An exciton in a dielectric quantum well

Both carriers lie in the midplane of a slab of width L = 2, with 7/3 times its surroundings' permittivity, so v = 1/r + 2Σ 0.4ⁿ/√(r² + 4n²) over n ≥ 1. In excitonic units the relative motion in the continuum plane has H = −½∇² + V, with V = −v. Enclose E, the third level with angular momentum m = 0.

Bounds are rounded outwards (lower ones down, upper ones up), and coefficients so as to lower each tangent and raise the parabola. Gaps and percentages come from the printed numbers.

Near 0, v ≈ 1/r + 0.5108, and far out v ≈ (7/3)/r − (280/27)/r³. Since V ≥ −(7/3)/r, the Coulomb level with two nodes, n = 5/2, gives E ≥ −(7/3)²/(2·2.5²) = −98/225. V is convex in 1/r, so it lies above its tangent at r = 3.7, −0.0953 − 1.669/r. Hence E ≥ −0.0953 − 1.669²/(2·2.5²) ≥ −0.3182. V is concave in r², so it lies below the parabola −0.2802 + 0.0006296r² that touches at r = 12. Its frequency is ω = √0.0012592, so E ≤ −0.2802 + 5ω ≤ −0.1027.

Some values, each from the unrounded v:
r | r·v | V | tangent | parabola
0.2 | 1.10 | −5.51 | −8.44 | −0.280
0.6 | 1.30 | −2.16 | −2.88 | −0.280
2 | 1.77 | −0.884 | −0.930 | −0.278
3 | 1.94 | −0.647 | −0.652 | −0.275
5 | 2.12 | −0.423 | −0.429 | −0.264
6 | 2.16 | −0.360 | −0.373 | −0.258
10 | 2.25 | −0.225 | −0.262 | −0.217
20 | 2.31 | −0.115 | −0.179 | −0.0284
30 | 2.32 | −0.0774 | −0.151 | 0.286

Temple's E ≥ ⟨H⟩ − variance/(ρ − ⟨H⟩) needs a floor ρ under all but three levels of m = 0. The tangent at r = 6.4, with n = 7/2, gives −0.0344 − 1.958²/(2·3.5²) ≥ −0.1909. That is used as ρ.

Lehmann's and Ritz's bounds from (1 + (α − 2)r)exp(−αr), with a geometric sequence of α chosen afresh in each row. The moments (uncertified) are Ritz's, and the variance is that of the mixture with the highest Temple bound. Gaps are relative to the binding at the best upper bound.
functions | first α | ratio | ⟨r⟩ | ⟨v⟩ | variance | lower | upper | gap/binding | seconds, given the α
3 | 0.54 | 1.3 | 6.80 | 0.431 | 2.1e-4 | −0.2629 | −0.2598 | 0.012 | 0.1
4 | 0.6 | 1.3 | 6.39 | 0.460 | 1.8e-6 | −0.260919 | −0.260893 | 1.0e-4 | 0.05
5 | 0.6 | 1.3 | 6.40 | 0.460 | 1.4e-6 | −0.260915 | −0.260894 | 8.0e-5 | 0.06
7 | 0.5 | 1.2 | 6.39 | 0.460 | 1.1e-7 | −0.2609007 | −0.2608992 | 5.7e-6 | 0.07
10 | 0.5 | 1.2 | 6.39 | 0.460 | 4.3e-9 | −0.260899445 | −0.260899392 | 2.0e-7 | 0.1

So −0.260899445 ≤ E ≤ −0.260899392. Half of the variance comes from r < 4.3 with three functions, and from r < 17 with 10. Relative to the binding energy, the earlier lower bounds fall short of the best upper one by 67% (Coulomb) and 22% (tangent).

Some low levels:
m, level | tangent | parabola | lower | upper
0, 1 | −2.511 | −0.968 | −2.49429 | −2.49428
1, 1 | −0.61 | −0.428 | −0.57442 | −0.57441
0, 2 | −0.61 | −0.242 | −0.54244 | −0.54243
2, 1 | −0.3182 | −0.242 | −0.30375 | −0.30374
1, 2 | −0.3182 | −0.1526 | −0.27503 | −0.27502
0, 3 | −0.3182 | −0.1027 | −0.26090 | −0.26089
So 2p lies at least 0.0319 below 2s, with which 1/r makes it degenerate. The first two s levels' upper bounds give binding energies in the ratio 4.6, against 9 for 1/r.